Handy–Bessis bounds for a superconducting island with Josephson energy 15 cos 2φ − 20 sin 3φ

A superconducting island has H = 4n² + V in units of its charging energy e²/2C, with V = 15 cos 2φ − 20 sin 3φ. The phase φ has period 2π, and n = −i d/dφ counts Cooper pairs, with no cut-off. V has a local minimum of −35.0 at φ ≈ −1.57; local minima of −14.7 at φ ≈ 0.695 and 2.45; a local maximum of 5.00 at φ ≈ 1.57; local maxima of 29.1 at φ ≈ −2.74 and −0.401. Bound the lowest level, E₀.

Bounds, including derived ones, are rounded outwards (lower ones down, upper ones up). Widths come from the printed numbers.

The lowest state has no node, so cₜ = ∫ψ cos tφ dφ and sₜ = ∫ψ sin tφ dφ are the moments of a positive measure. For a test function h, (H − E)h = R with
  R = −4h″ + (15 cos 2φ − 20 sin 3φ − E)h.
At E = E₀, ∫Rψ dφ = 0. Taking h = cos tφ and sin tφ gives
  7.5cₜ₊₂ + [4t² − E]cₜ + 7.5cₜ₋₂ − 10sₜ₊₃ + 10sₜ₋₃ = 0
  10cₜ₊₃ − 10cₜ₋₃ + 7.5sₜ₊₂ + [4t² − E]sₜ + 7.5sₜ₋₂ = 0
With c₀ = 1, in terms of E, c₁, s₁, c₂, s₂ and c₃,
  s₃ = −0.05E + 0.75c₂
  c₄ = (3E + 28s₁ + 8Es₁ + 35c₂)/80
  s₄ = 1.15c₁ − 0.1Ec₁ − s₂ + 0.75c₃
  c₅ = (11c₁ + 6Ec₁ − 68s₂ + 8Es₂ − 45c₃)/80
  s₅ = (240 + 9E − 236s₁ + 24Es₁ + 617c₂ − 32Ec₂)/320

Their Toeplitz matrix must be positive. Where that fails, some h has R > 0, which the integral above forbids at E₀. The table has the best bounds found as more moments are used, each with an exactly checked h. Diagonalization guides the search for E. The interval's width is relative to the first excitation energy, E₁ − E₀ ≈ 12.2.

moments up to | matrix size | E₀ | width | seconds
harmonic 4 | 5 | [−33.2, 26.7] | 4.9 | 0.04
harmonic 6 | 7 | [−21.1, 1.1] | 1.8 | 0.04
harmonic 8 | 9 | [−17.0, −12.6] | 0.36 | 0.06
harmonic 10 | 11 | [−15.61, −14.89] | 0.059 | 0.08
harmonic 12 | 13 | [−15.290, −15.204] | 0.0070 | 0.1
harmonic 14 | 15 | [−15.2513, −15.2434] | 6.5×10⁻⁴ | 0.2
harmonic 16 | 17 | [−15.24764, −15.24707] | 4.7×10⁻⁵ | 0.2
harmonic 20 | 21 | [−15.2473541, −15.2473523] | 1.5×10⁻⁷ | 0.4

E₀ is concave in the coefficient of cos 2φ in V, with slope ⟨cos 2φ⟩. The same method gives E₀ ≥ −14.456652 at 14 and E₀ ≥ −16.040985 at 16. The chords to E₀ ≤ −15.2473523 at 15 put ⟨cos 2φ⟩ in [−0.7937, −0.7907], and diagonalization gives −0.7922.

Perturbation theory about the free island multiplies its lowest state by 1 + h₁ + h₂ + …, with
  h₁ = (−135 cos 2φ + 80 sin 3φ)/144
  h₂ = (−561600 sin φ + 18225 cos 4φ − 22464 sin 5φ − 6400 cos 6φ)/165888
Its energy term vanishes at order 3. Its partial sums, of the terms as rounded, compare with the best bounds on E₀ as follows.

order | energy term | sum | (sum − nearer bound)/(E₁ − E₀)
0 and 1 | 0 | 0 | 1.2
2 | −3625/288 ≈ −12.59 | −12.59 | 0.22
4 | ≈ −16.86 | −29.45 | −1.2
5 | ≈ −46.73 | −76.18 | −5.0
6 | ≈ −38.29 | −114.47 | −8.1

Let E* be the lowest level for V = 15 cos 2φ − 10 sin 3φ. With test functions h,
  R = −4h″ + (15 cos 2φ − 10 sin 3φ − E)h
  7.5cₜ₊₂ + [4t² − E]cₜ + 7.5cₜ₋₂ − 5sₜ₊₃ + 5sₜ₋₃ = 0
  5cₜ₊₃ − 5cₜ₋₃ + 7.5sₜ₊₂ + [4t² − E]sₜ + 7.5sₜ₋₂ = 0
  s₃ = −0.1E + 1.5c₂
  c₄ = 0.15E + 0.7s₁ + 0.2Es₁ − 1.25c₂
  s₄ = 2.3c₁ − 0.2Ec₁ − s₂ + 1.5c₃
Moments up to harmonic 20 put E* in [−9.6508445, −9.6508443], and E* − E₀ in [5.5965078, 5.5965098].